Anharmonic zero-point energy of FAlCl⁺

In dimensionless normal coordinates q ∈ ℝ⁴, without rotational and Coriolis terms, model FAlCl⁺ by H = Σωᵢ(pᵢ² + qᵢ²)/2 + V₃ + V₄ + 0.4Σqᵢ⁶, with pᵢ = −i∂ᵢ. In cm⁻¹, ω₁ = 1030 (Al–F stretch), ω₂ = 529 (Al–Cl stretch), ω₃ = 161 (bend) and ω₄ = 161 (bend), and

V₃ = −37q₁³ − 59q₁²q₂ + 17q₁q₂² + 63(q₁q₃² + q₁q₄²) − 17q₂³ + 41(q₂q₃² + q₂q₄²),
V₄ = 2.9q₁⁴ + 3.5q₁²q₂² − 15(q₁²q₃² + q₁²q₄²) − 5.6(q₁q₂q₃² + q₁q₂q₄²) + 0.76q₂⁴ − 4.1(q₂²q₃² + q₂²q₄²) + 3.6(q₃⁴ + q₄⁴) + 7.1q₃²q₄².

These are the leading terms, rounded, of a fit to B3LYP/def2-TZVPP gradients, and the sextic wall is added by hand. Bound the lowest eigenvalue E. All claims are about this model, not about experiment.

Bounds, including any figure marked "at least", are rounded outwards (lower ones down, upper ones up), and the threshold for t is rounded up. Widths and percentages come from the printed numbers.

The wall is needed. Without it, the potential along q = t(−1, 0, 1, 0) is 595.5t² − 26t³ − 8.5t⁴, negative beyond t = 6.98, so a wave packet moved out there has arbitrarily low energy.

The harmonic ground state has energy 940.5, plus ¾(2.9 + 0.76 + 7.2) + ¼(3.5 − 30 − 8.2 + 7.1) = 1.245 from V₄ and 3 from the wall. So E ≤ 944.745. At second order, V₃'s mean slopes lower this by 16²/2060 + 14²/1058 = 0.310, and its three-quantum states by 3.295 (0.734 from q₁q₃²). The result, 941.140, is no bound.

For polynomials Wᵢ(q), ‖(∂ᵢ + Wᵢ)ψ‖² ≥ 0 says that pᵢ² ≥ ∂ᵢWᵢ − Wᵢ². So E ≥ L if the potential plus Σωᵢ(∂ᵢWᵢ − Wᵢ²)/2 − L is a sum of squares. A semidefinite program finds W and Gram matrices of sizes 16, 8, 8 and 3, which are then made exact and checked. The slack is the distance from L to the best upper bound, 940.96, relative to the 3.79 by which the harmonic state lies above that.

terms in Wᵢ | coefficients | L | slack | time
linear | 8 | 671.2 | 7120% | 200 ms
linear, and qᵢ², qᵢ³ | 14 | 802.3 | 3660% | 100 ms
any quadratic (without qᵢ³) | 22 | 887.5 | 1410% | 100 ms
cubic in qᵢ and one other mode | 42 | 938.3 | 70% | 200 ms
any cubic | 48 | 939.6 | 36% | 200 ms

Ritz's method gives E ≤ 944.19 with up to 2 quanta (15 states), 941.01 with up to 4 quanta (70 states), 940.97 with up to 6 quanta (210 states) and 940.96 with up to 14 quanta (3060 states).

The last certificate's largest terms are

W₁ ≈ 0.999q₁ − 0.046q₁q₂ + 0.044q₃² + 0.044q₄² − 0.036q₁²
W₂ ≈ 1.003q₂ + 0.045q₃² + 0.045q₄² − 0.045 − 0.032q₂²
W₃ ≈ 0.998q₃ + 0.111q₁q₃ + 0.105q₂q₃ − 0.026q₁²q₃ + 0.019q₃³
W₄ ≈ 0.998q₄ + 0.111q₁q₄ + 0.105q₂q₄ − 0.026q₁²q₄ + 0.019q₄³

To first order, 63q₁q₃² calls for 2·63/1352 = 0.093 as the coefficient of q₁q₃ in W₃; the optimum has 0.11. The dual program is a relaxation: it minimizes the energy over moments of q that obey just these inequalities. The next table gives the fall in L when one Wᵢ alone is kept linear, and uncertified moments for linear W / cubic W / the best Ritz state.

mode | loss | ⟨q⟩ | ⟨q²⟩ | ⟨q⁴⟩
1 (1030) | 73 | −0.114 / −0.016 / −0.015 | 0.719 / 0.507 / 0.505 | 6.25 / 0.77 / 0.76
2 (529) | 12 | −0.096 / 0.026 / 0.026 | 0.700 / 0.505 / 0.503 | 5.35 / 0.77 / 0.76
3 (161) | 0.99 | 0 | 0.864 / 0.497 / 0.492 | 11.79 / 0.76 / 0.71
4 (161) | 0.99 | 0 | 0.864 / 0.497 / 0.492 | 11.79 / 0.76 / 0.71

Of the first row's slack, the second row (one-mode terms) removes 49%, and the fourth (those and pairs of modes) 99.01%. For this model of FAlCl⁺, 939.6 ≤ E ≤ 940.96, a width of 0.14% of E. The harmonic value 940.5 is not excluded, and the second-order one is too high by at least 0.18. With the wall raised from 0.4, the same methods give [943.1, 946.4] (width 3.3) at 1.2 and [954.2, 962.4] (width 8.2) at 4.

Gaps and ratios use the printed bounds unless stated. Intermediate decimals and uncertified values are each rounded from full precision. The final lower bound is the row 'any cubic', and needs its whole certificate, not just the terms printed.